24 strictly correlated electrons in a three-dimensional harmonic dot

In continuous three-dimensional space, 24 electrons have the angle-averaged density ρ of oscillator orbitals of unit length. By radial nodes and angular momentum, the occupations are 2 in (0, 0), 6 in (0, 1), 10 in (0, 2), 2 in (1, 0) and 4 in (0, 3). Pairs at distance d repel with w = 1/d. V is the least mean repulsion of any plan, a joint distribution of the 24 positions with density ρ.

Bounds on V are rounded outwards (lower ones down, upper ones up), and percentages come from the printed numbers unless stated otherwise.

A first bound uses only ∫r²ρ = 2·1.5 + 6·2.5 + 10·3.5 + 2·3.5 + 4·4.5 = 78. As Σ_{i<j} d² = 24Σ|r_i|² − |Σr_i|², the mean d² of the 276 pairs is at most (2/23)·78 ≈ 6.78, and since w is falling and convex in d², V is at least 276 times w at that d²: V ≥ 105.

Upper bounds. The mean number N(r) within r is 1, 2, … at r = 0.689, 0.888, 1.03, 1.14, 1.23, 1.31, 1.39, 1.46, 1.52, 1.59, 1.65, 1.71, 1.77, 1.83, 1.89, 1.96, 2.02, 2.10, 2.18, 2.27, 2.37, 2.51, 2.71. Cut ρ into 2400 thin shells of equal weight, deal them into 100 equally likely configurations, optimize each one's angles and rotate it at random. Placing electrons at N(r) = t, 1 + t, 2 + t, … for 0 < t < 1 gives V ≤ 127.322, the zigzag t, 2 − t, 2 + t, 4 − t, 4 + t, … gives 127.287, and annealing the deal gives 127.228 (17 s).

Lower bounds. Suppose w ≥ g = u(r) + u(r′) + Σ_{l≤L} K_l(r, r′) P_l(cos θ) at all radii and mutual angles θ, where each kernel K_l is positive semidefinite. Summed over all pairs and self-pairs, its term is a sum of squared multipole moments, which average at least those of ρ (zero for l > 0). So V ≥ 23∫ρu + ½∬ρρK₀ − ½Σ∫ρK_l(r, r). A semidefinite program finds g in 22 radial splines, and interval arithmetic checks it everywhere, lowering it slightly where needed. Gaps to the best plan are relative to its repulsion:
L | unknowns | V ≥ | gap | time | g at r = r′ = 1.7
0 | 253 | 86.097 | 32% | 5 s | 0.294
1 | 506 | 115.017 | 9.6% | 12 s | 0.416 + 0.198 cos θ
2 | 759 | 121.964 | 4.1% | 11 s | 0.455 + 0.256 cos θ + 0.095 P₂
3 | 1012 | 125.542 | 1.3% | 14 s | 0.483 + 0.308 cos θ + 0.158 P₂ + 0.067 P₃
4 | 1265 | 126.652 | 0.45% | 15 s | 0.497 + 0.334 cos θ + 0.197 P₂ + 0.098 P₃ + 0.032 P₄
6 | 1771 | 127.119 | 0.086% | 24 s | 0.511 + 0.363 cos θ + 0.237 P₂ + 0.138 P₃ + 0.068 P₄ + 0.026 P₅ + 0.006 P₆
8 | 2277 | no gain | 0.086% | 35 s | 0.511 + 0.364 cos θ + 0.237 P₂ + 0.138 P₃ + 0.068 P₄ + 0.026 P₅ + 0.006 P₆
Terms of g under 0.0005 in size are left out.

So 127.119 ≤ V ≤ 127.228. What follows is uncertified. In the best plan, multipole fluctuations account for 4% of the unrounded gap (l = 2), 4% (l = 3), 9% (l = 4), 2% (l = 5) and 2% (l = 6). The rest is any other l, w − g on the plan's pairs, and discretization.

The bound's derivative approximates the Kantorovich potential v = δV/δρ; a trap −v would balance the repulsion. The last three columns are averages over the best plan, for an electron at r and for the count within r:
r | N(r) | ρ | v − v(3.1) | r² × outward force | distance to nearest neighbour | count's variance
0.39 | 0.21 | 0.79 | 7.46 | 0.17 | 1.2 | 0.2
0.57 | 0.60 | 0.70 | 7.21 | 0.54 | 1.2 | 0.2
1 | 2.77 | 0.61 | 6.28 | 2.68 | 1.2 | 1.0
1.3 | 5.81 | 0.59 | 5.39 | 5.46 | 1.3 | 0.6
1.5 | 8.63 | 0.54 | 4.72 | 7.77 | 1.3 | 2.9
1.6 | 10.21 | 0.50 | 4.38 | 8.97 | 1.3 | 4.1
1.8 | 13.51 | 0.40 | 3.68 | 11.25 | 1.3 | 2.1
1.9 | 15.12 | 0.35 | 3.33 | 12.34 | 1.4 | 2.3
2.1 | 18.04 | 0.24 | 2.66 | 14.36 | 1.4 | 1.3
2.4 | 21.22 | 0.11 | 1.73 | 16.74 | 1.5 | 0.7
2.8 | 23.27 | 0.028 | 0.674 | 18.90 | 1.7 | 0.5
3.1 | 23.79 | 0.0078 | 0 | 19.91 | 1.9 | 0.2

How closely the rounded series for g follow w at r = r′ = 1.7:
θ | w | L = 1 | L = 2 | L = 4 | L = 8
15° | 2.253 | 0.607 | 0.788 | 1.098 | 1.250
30° | 1.136 | 0.587 | 0.736 | 0.942 | 1.013
45° | 0.769 | 0.556 | 0.660 | 0.752 | 0.765
60° | 0.588 | 0.515 | 0.571 | 0.587 | 0.588
75° | 0.483 | 0.467 | 0.483 | 0.476 | 0.482
90° | 0.416 | 0.416 | 0.408 | 0.411 | 0.416
105° | 0.371 | 0.365 | 0.351 | 0.370 | 0.371
120° | 0.340 | 0.317 | 0.315 | 0.339 | 0.340
150° | 0.304 | 0.245 | 0.293 | 0.300 | 0.304
180° | 0.294 | 0.218 | 0.294 | 0.294 | 0.294

Each program's dual is a relaxed pair distribution. In any plan 24 + 2⟨Σ_{i<j} P_l(cos θ)⟩ is a mean square, but these distributions need to keep it nonnegative only for l ≤ L:
l | L = 1 | L = 2 | L = 4 | L = 8 | plan
1 | 0.2 | 0.03 | 0.1 | 0.1 | 0.1
2 | −248 | 1.4 | 0.2 | 0.3 | 0.2
3 | 58 | −254 | 3 | 0.6 | 1.3
4 | 223 | 206 | 5 | 10 | 9
5 | −18 | 19 | −113 | 3 | 3
6 | −133 | 186 | 163 | 1.7 | 3